Finite-size gap criteria for a 4-state chain with a matrix-product ground state

On an infinite chain with the states |0⟩, |1⟩, |2⟩, |3⟩, Ω has amplitudes ⋯A(s₁)A(s₂)⋯, where
A(0) = [[1,0], [−1,1]]
A(1) = [[1,1], [0,1]]
A(2) = [[1,0], [−1,−1]]
A(3) = [[1,−1], [−1,1]]
In H = Σhᵢ, each h projects 2 adjacent sites on the kernel of their density matrix in Ω. Bound the bulk gap Δ.

All bounds are rounded outwards (lower ones down, upper ones up). The percentage width comes from the printed bounds, as does the percentage after “at least”, which is rounded down.

The entries of A(s₁)A(s₂) give the 2-site states that occur in Ω:
(1,1): |00⟩ + |01⟩ + |02⟩ + |03⟩ + |11⟩ + |20⟩ + |21⟩ + |22⟩ + |23⟩ + 2|30⟩ + |31⟩ + 2|32⟩ + 2|33⟩
(1,2): |01⟩ − |03⟩ + |10⟩ + 2|11⟩ − |12⟩ + |21⟩ − |23⟩ − |30⟩ + |32⟩ − 2|33⟩
(2,1): −2|00⟩ − |01⟩ − 2|02⟩ − 2|03⟩ − |10⟩ − |12⟩ − |13⟩ − |21⟩ − 2|30⟩ − |31⟩ − 2|32⟩ − 2|33⟩
(2,2): |00⟩ − |02⟩ + 2|03⟩ + |10⟩ + |11⟩ − |12⟩ + |13⟩ − |20⟩ − 2|21⟩ + |22⟩ + |30⟩ − |32⟩ + 2|33⟩
They span 4 of 16 dimensions. Products of length 1 span all 2×2 matrices and 2 sites have exactly 4 zero-energy states. So on any longer stretch those differ only by their end indices, and Ω is the infinite chain's only one. The range of h is the orthogonal complement, spanned by these vectors:
|00⟩ − |13⟩ − |31⟩
|00⟩ + |23⟩ − |30⟩
|01⟩ − |02⟩ + |12⟩
|01⟩ − |10⟩ − |20⟩
|01⟩ − |11⟩ − |12⟩
|03⟩ + |20⟩ − |30⟩
|03⟩ + |23⟩ − |33⟩
|13⟩ + |20⟩ − |31⟩
|00⟩ − |10⟩ − |12⟩ − |22⟩
|01⟩ + |20⟩ − |21⟩ − |22⟩
|10⟩ + |21⟩ + |23⟩ − |32⟩
|02⟩ + |20⟩ + |22⟩ − |23⟩ − |32⟩

H² is H plus anticommutators, and only those of overlapping terms can be negative. Projectors obey {h₁,h₂} ≥ −c(h₁ + h₂), where c² is the largest eigenvalue x < 1 of h₁h₂. Its distinct blocks with such an x above 0:
On the 64 states connected to |000⟩ h₁ and h₂ have ranks 48 and 48; x = 0.744
So c ≤ 0.863: H² ≥ (1 − 2c)H has coefficient −0.726 and fails.

Finite-size criteria. Let εₘ be the least nonzero level of m consecutive terms. Here ε₄ ≥ 0.1180, so for weights wⱼ the translates of (Σwⱼhⱼ)² sum to at least ε₄(Σwⱼ)²H/4, by Cauchy–Schwarz. That sum counts the products of terms n apart with weight qₙ = Σwⱼwⱼ₊ₙ. Compared with q₁H², it lacks only products of commuting terms, which are ≥ 0, and h² = h bounds its excess.
Knabe's flat weights: w = (1, 1, 1, 1), q = (4, 3, 2, 1), so 3H² + H ≥ (4²/4)·0.1180H, which is empty unless ε₄ > 1/4.
Gosset and Mozgunov's j(m + 1 − j): w = (2, 3, 3, 2), q = (26, 21, 12, 4), so 21H² + 5H ≥ (10²/4)·0.1180H, which is empty unless ε₄ > 1/5.

The transfer map E(X) = ΣA(s)XA(s)ᵀ is [[4,0,0,2], [−3,2,1,0], [−3,1,2,0], [3,−1,−1,4]] on X₁₁,X₁₂,X₂₁,X₂₂. From (x − 1)(x − 7)(x² − 4x + 6) = 0 its top eigenvalue is λ = 7, with left eigenvector L = [[6,−1], [−1,4]] and right R = [[4,−3], [−3,6]]. The next in modulus is 2.449e^(±0.20πi), so the correlation length is 0.952.

One site has density matrix [[102,43,24,129], [43,42,1,31], [24,1,42,39], [129,31,39,192]]/378. A single mode Σₓe^(ikx)(Oₓ − ⟨O⟩)Ω is orthogonal to Ω, so Δ is at most its energy f/S, where f and S are the Fourier sums over all x of ⟨O₀†HOₓ⟩ and of the connected Cₓ = ⟨O₀†Oₓ⟩. Cₓ and S come from unrounded values. The 9 best distinct bounds from the |s⟩⟨t|, with k the best multiple of π/2 or π/3 for each O:
O | ⟨O⟩ | C₀, C₁, C₂ | f | k | S | Δ ≤
|1⟩⟨1| | 1/9 | 8/81, 104/3969, 32/3969 | 0.11193 + (13/5901) cos k | 0 | 0.16879 | 0.677
|1⟩⟨2| | 1/378 | 0.111, 0.00188, −0.00265 | 0.1342 − 0.006452 cos k | π/3 | 0.1196 | 1.10
|2⟩⟨0| | 4/63 | 0.266, 23/3969, −13/27783 | 0.292 − 0.0175 cos k | 0 | 0.270 | 1.02
|2⟩⟨1| | 1/378 | 0.111, 0.00188, −0.00265 | 0.1461 − 0.01451 cos k | π/3 | 0.1196 | 1.17
|2⟩⟨2| | 1/9 | 8/81, 32/3969, 44/27783 | 0.134 + 0.0109 cos k | 0 | 256/2187 | 1.24
|2⟩⟨3| | 13/126 | 0.497, 41/15876, 0.00669 | 0.557 − 0.106 cos k | 0 | 0.518 | 0.871
|3⟩⟨0| | 43/126 | 0.153, 71/2268, 0.00420 | 0.217 + 0.0437 cos k | 0 | 0.220 | 1.19
|3⟩⟨2| | 13/126 | 0.100, 41/15876, 0.00669 | 0.1298 − 0.01559 cos k | 0 | 0.1213 | 0.942
|3⟩⟨3| | 32/63 | 992/3969, 128/3969, 0.0219 | 0.3533 − 0.005524 cos k | 0 | 0.3795 | 0.917
Optimizing a plane wave of one tensor B that replaces the A's on 1, 2, 3, 4 sites (12, 48, 192, 768 parameters, 4 s) gives Δ ≤ 0.190, 0.186, 0.186, 0.186 at k = π/24, π/16, π/16, π/16.

The lower bounds from each length follow, but no length makes a finite-size criterion positive. A semidefinite program also finds a γ for which H² − γH splits into positive m-term pieces and positive distant products, so Δ ≥ γ.
m | largest matrix | εₘ ≥ | unknowns in the program | γ | seconds
2 | 64 | 0.1371 | 78 | 0.0949 | 0.05
3 | 256 | 0.1149 | 1830 | 0.170 | 5
4 | 1024 | 0.1180 | – | not run | 0.8

So 0.170 ≤ Δ ≤ 0.186, a width of 8.6% of the upper bound. The level ε₄ ≤ 0.1181, with 31, 47, 19, 3% of its energy on successive terms, lies at least 30% below Δ: the ends put it inside the bulk gap.

Multiplying A(1) by t and rebuilding h gives these brackets, from γ on 3 terms and B on 3 sites:
t | correlation length | Δ
1/3 | 0.708 | 0.269 to 0.290
1/2 | 0.689 | 0.273 to 0.297
1 | 0.952 | 0.170 to 0.186
2 | 2.01 | 0.0326 to 0.0584
3 | 2.27 | 0.00287 to 0.0301